The scattering length of the cut and shifted Coulomb potential in the s wave, bounded by its Born series

In the continuum in three dimensions, H = −∇² + g v(r) (ħ = 1, mass ½), with v(r) = 1/r − 1 for r < 1 and v = 0 beyond. At zero energy and ℓ = 0 the radial function R approaches 1 − a/r. How tightly do N Born terms confine a at g = −2.4 and g = 80, and what changes with ℓ = 1?

Bounds are rounded outwards (lower ones down, upper ones up), as is the limit on the eigenvalues x, but coefficients in formulas go to the nearest. Percentages, except shares of μ, come from the printed numbers.

Expand R = Σ(−g)ⁿfₙ from the free solution f₀ = 1. Later orders are bounded and solve −fₙ₊₁″ − 2fₙ₊₁′/r = v fₙ with fₙ₊₁′(1) = −fₙ₊₁(1). Then a = m₀g − m₁g² + m₂g³ − …, with mₙ = fₙ₊₁(1).

v f₀ = 1/r − 1
f₁ = 1/2 − r/2 + r²/6
m₀ = 1/6 ≈ 0.1666667
v f₁ = 1/(2r) − 1 + 2r/3 − r²/6
f₂ = 13/72 − r/4 + r²/6 − r³/18 + r⁴/120
m₁ = 1/20 = 0.05
v f₂ = 13/(72r) − 31/72 + 5r/12 − 2r²/9 + 23r³/360 − r⁴/120
f₃ = 3/50 − 13r/144 + 31r²/432 − 5r³/144 + r⁴/90 − 23r⁵/10800 + r⁶/5040
m₂ = 241/15120 ≈ 0.01593915
v f₃ = 3/(50r) − 541/3600 + 35r/216 − 23r²/216 + 11r³/240 − 143r⁴/10800 + 11r⁵/4725 − r⁶/5040
f₄ = 82643/4233600 − 3r/100 + 541r²/21600 − 35r³/2592 + 23r⁴/4320 − 11r⁵/7200 + 143r⁶/453600 − 11r⁷/264600 + r⁸/362880
m₃ = 233/45360 ≈ 0.005136684
m₄ = 1490077/898128000, m₅ ≈ 0.0005361266, m₆ ≈ 0.0001732647

These are moments of a positive measure μ on the eigenvalues x of the Birman–Schwinger kernel K = √v (−∇²)⁻¹ √v, and a = ∫ g dμ/(1 + gx). Here Tr K = 1/2 = 0.5 and Tr K² = 1/9 ≈ 0.11111, which exceeds each x², so 0 < x < 1/2.9. For g > −2.9, Jensen's inequality for dμ shows that (g/6)/(1 + 3g/10) is below a for repulsion and above it for attraction. For x dμ it gives a ≤ g/6 − (g²/20)/(1 + 241g/756). For (1 − 2.9x)dμ, whose mean is (m₁ − 2.9m₂)/(m₀ − 2.9m₁) = 571/3276, it gives a ≥ (3549g/81005)/(1 + 571g/3276) + (59711g/486030)/(1 + 10g/29). With m₀m₂ − m₁² = 71/453600, m₀m₃ − m₁m₂ = 23/388800 and m₁m₃ − m₂² = 127/45722880, the two-point Gauss rule sharpens the first formula to (g/6 + 83g²/6390)/(1 + 161g/426 + 635g²/35784). Decimals are shown rounded, while these formulas, the Born sums and the bounds use unrounded ones. The tables use such rules for N moments, fixing nodes at the ends of the range as needed (Radau, Lobatto), and gaps are relative to a as found by direct integration.

At g = −2.4 the sector has no bound state, since 2.4 < 2.9:
N | Born sum | lower | upper | gap
1 | −0.4000 | −2.32 | −0.40 | 115%
2 | −0.6880 | −2.08 | −1.42 | 40%
3 | −0.9083 | −1.90 | −1.625 | 16%
4 | −1.079 | −1.761 | −1.6661 | 5.7%
5 | −1.211 | −1.6733 | −1.667459 | 0.35%
6 | −1.313 | −1.66791 | −1.6675402 | 0.022%
7 | −1.393 | −1.6675486 | −1.667541692 | 0.00041%
Direct integration (uncertified) gives −1.667541738, so the four-term sum misses by 35% and the Gauss rule by 0.086%.

At g = 80 the series diverges, its radius being below m₀/m₁ ≈ 3.333:
N | Born sum | lower | upper | gap
1 | 13.33 | 0.466 | 13.4 | 1840%
2 | −306.7 | 0.533 | 2.14 | 229%
3 | 7854 | 0.578 | 1.260 | 97%
4 | −202500 | 0.666 | 1.129 | 66%
5 | 5234000 | 0.669 | 0.749 | 11%
6 | −1.353×10⁸ | 0.6974 | 0.744 | 6.6%
7 | 3.498×10⁹ | 0.6978 | 0.7064 | 1.2%
Direct integration (uncertified) gives 0.7029, so the upper bound has 92% of the slack at N = 4. The hard sphere's a ≤ 1 beats the upper bound up to N = 4.

With ℓ = 1, R approaches r − a/r², R/r = Σ(−g)ⁿfₙ, f₀ = 1 and −fₙ₊₁″ − 4fₙ₊₁′/r = v fₙ with fₙ₊₁′(1) = −3fₙ₊₁(1):
v f₀ = 1/r − 1
f₁ = 1/6 − r/4 + r²/10
m₀ = 1/60 ≈ 0.01666667
v f₁ = 1/(6r) − 5/12 + 7r/20 − r²/10
f₂ = 1/60 − r/24 + r²/24 − 7r³/360 + r⁴/280
m₁ = 1/1260 ≈ 0.0007936508
v f₂ = 1/(60r) − 7/120 + r/12 − 11r²/180 + 29r³/1260 − r⁴/280
f₃ = 101/75600 − r/240 + 7r²/1200 − r³/216 + 11r⁴/5040 − 29r⁵/50400 + r⁶/15120
m₂ = 1/21600 ≈ 0.00004629630
v f₃ = 101/(75600r) − 26/4725 + r/100 − 113r²/10800 + 103r³/15120 − 139r⁴/50400 + 97r⁵/151200 − r⁶/15120
f₄ = 407/4233600 − 101r/302400 + 13r²/23625 − r³/1800 + 113r⁴/302400 − 103r⁵/604800 + 139r⁶/2721600 − 97r⁷/10584000 + r⁸/1330560
m₃ = 863/299376000 ≈ 2.882663×10⁻⁶
Now Tr K = 1/6 ≈ 0.16667 and Tr K² = 1/180 ≈ 0.0055556, so 0 < x < 1/13.4. For g > −13.4, (2888g/294483)/(1 + 131g/4560) + (13467g/1963220)/(1 + 5g/67) ≤ a ≤ g/60 − (g²/1260)/(1 + 7g/120). At g = −2.4 that is −0.045335 ≤ a ≤ −0.0453156, around the integrated −0.04532440, a gap of 0.043% instead of 16%. The Gauss rule (g/60 + 4007g²/7484400)/(1 + 1421g/17820 + 109g²/106920) gives a ≤ −0.04532423. Numerically, the largest x is 1/15.40 instead of 1/3.094, and its share of μ 61% instead of 91%.